Bounds on ground-state correlations in the Kondo lattice model on the square lattice at n = 1/2

Spin-½ electrons move on an infinite two-dimensional lattice. Each site i also has a localized spin ½, labelled i′. The bond vectors, in the lattice basis, are (1,0), (0,1). Each site has four bonds.

  H = −Σ_bonds t T_ij + Σ_sites J_K S_i·S_i′,

with T_ij = Σ_σ (c†_iσ c_jσ + h.c.), n_i = n_i↑ + n_i↓ and S_i the spin at i. Here t = 1 and J_K = 2. There are n = 1/2 electrons per site, and e is the ground-state energy per site. What can be proved about ⟨S(00)·S(00′)⟩ and ⟨T(00,01)⟩ and about other local means, in any ground state averaged over the translations and point symmetries of H? Sites are named by position, so 10 is the site at (1,0).

Bounds and proved ranges are rounded outwards (lower ends down, upper ends up), and a tiny safety margin can shift even round values. Percentages and ratios come from the printed numbers.

Averaging also over spin rotations changes none of the means bounded here. The state's expectation values (moments) have the given density, and obey four more kinds of constraint. Minimizing and maximizing a mean over all symmetric moments that do so is a semidefinite program, whose dual certifies the range.

Positivity: ⟨O†O⟩ ≥ 0 for every O on one bond, and for all linear combinations of the following. Operators are taken from windows: those of radius 0 to 2, counted in bonds, around the site 00 hold 1, 5 and 13 sites. The largest supplies c_i; {b_i, S_i′ c_i}. That of radius 1 supplies S_i; {n_i, n_i², S_i S_i′}; c_i c_i; c†_i c_j; c_i c_j; ñ_i c_j; S_i c_j; c†_i c_j c_j; S_i S_j; c†_i c_j c_k. Here a pair i, j is a bond; a triple i, j, k is any three connected sites; ñ_i = n_i − 1; b_iσ = (2n_i,−σ − 1)c_iσ. Adjoints and all spin components are included, and an index may be primed. These involve 558 moments and give e ≥ −1.659.

Energy: a ground state lies below every trial state. Uncorrelated sites, filled at random so as to minimize just the on-site terms, have energy −0.75. A Fermi sea among frozen local spins (a net spin of 0.03 per site) gives e ≤ −1.360. Separate strips holding 4/5 of the bonds, in matrix-product states of bond dimension 120, give e ≤ −1.405. So the moments' energy is held below −1.405.

Stationarity: ⟨[H, O]⟩ = 0 for every number-conserving O. A search among O of low degree gave 18 independent equations with no new moments.

Stability: the state is a ground state of H − μN for some chemical potential μ, so ⟨O†[H − μN, O]⟩ ≥ 0. This is imposed for linear combinations of one-site operators from the window of radius 1. Since μ is unknown, they have to conserve N. For Hermitian O it is the sum rule ⟨[O, [H, O]]⟩ ≥ 0, and with d_i = n_i↑ n_i↓ and X_ij = Σ_σ (c†_iσ c_jσ + h.c.) n_i,−σ:
  O = n(00) gives 4⟨T(00,01)⟩ ≥ 0;
  O = d(00) gives 4⟨X(00,01)⟩ ≥ 0;
  O = Sᶻ(00) gives −(4/3)⟨S(00)·S(00′)⟩ + ⟨T(00,01)⟩ ≥ 0.

The table has the proved ranges as constraints are added, and then as some are weakened again.
constraints | ⟨S(00)·S(00′)⟩ | ⟨T(00,01)⟩ | seconds
single bonds and energy | −0.376 to 0.126 | 0.327 to 1.001 | 0.1
positivity and energy | −0.373 to 0.017 | 0.329 to 0.721 | 7
+ stationarity | −0.363 to 0.010 | 0.340 to 0.714 | 6
+ stability | −0.363 to −0.068 | 0.340 to 0.691 | 9
all four, with the mean-field ceiling −1.360 | −0.366 to −0.064 | 0.314 to 0.691 | 10
no energy ceiling | −0.376 to 0.001 | −0.001 to 0.691 | 7
no energy ceiling and no stability | −0.376 to 0.126 | −0.715 to 0.714 | 7
For ⟨S(00)·S(00′)⟩, stationarity narrows the range by 4.4%, and stability then narrows it by 21%. With no ceiling it is 1.3 times as wide, and there stability cuts 25% of the range. For ⟨T(00,01)⟩, stationarity narrows the range by 4.6%, and stability then narrows it by 6.1%. With no ceiling it is 2.0 times as wide, and there stability cuts 52% of the range.

With all constraints, and P_ij = c†_i↑ c†_i↓ c_j↓ c_j↑ + h.c., the proved ranges are these, beside uncertified values.
mean | bonds apart | proved range | best trial state | mean field
⟨d(00)⟩ | 0 | 0.000 to 0.097 | 0.026 | 0.053
⟨T(00,01)⟩ | 1 | 0.340 to 0.691 | 0.447 | 0.632
⟨T(00,20)⟩ | 2 | −0.381 to 0.523 | 0.047 | 0.063
⟨T(01,10)⟩ | 2 | −0.154 to 0.543 | 0.179 | 0.367
⟨S(00)·S(00′)⟩ | 0 | −0.363 to −0.068 | −0.256 | −0.048
⟨S(00)·S(01)⟩ | 1 | −0.100 to 0.057 | −0.018 | −0.036
⟨S(00′)·S(01′)⟩ | 1 | −0.395 to 0.247 | −0.001 | 0.001
⟨S(00)·S(20)⟩ | 2 | −0.259 to 0.139 | 0.00005 | 0.009
⟨S(01′)·S(10′)⟩ | 2 | −0.726 to 0.250 | −0.063 | −0.248
⟨S(00′)·S(20′)⟩ | 2 | −0.733 to 0.250 | 0.012 | 0.250
⟨S(01)·S(10)⟩ | 2 | −0.195 to 0.132 | −0.007 | −0.022
⟨n(00) n(01)⟩ | 1 | 0.048 to 0.408 | 0.198 | 0.196
⟨n(00) n(20)⟩ | 2 | 0.000 to 0.596 | 0.247 | 0.249
⟨n(01) n(10)⟩ | 2 | 0.000 to 0.577 | 0.241 | 0.233
⟨P(00,01)⟩ | 1 | −0.100 to 0.172 | 0.020 | 0.046

The sign of the spin correlation is antiferromagnetic for ⟨S(00)·S(00′)⟩, and left open for ⟨S(00)·S(01)⟩, ⟨S(00′)·S(01′)⟩, ⟨S(00)·S(20)⟩, ⟨S(01′)·S(10′)⟩, ⟨S(00′)·S(20′)⟩ and ⟨S(01)·S(10)⟩. The ranges exclude the mean-field value of ⟨S(00)·S(00′)⟩. The energy itself is known to 39% of the 0.655 gained over the uncorrelated sites: −1.659 ≤ e ≤ −1.405.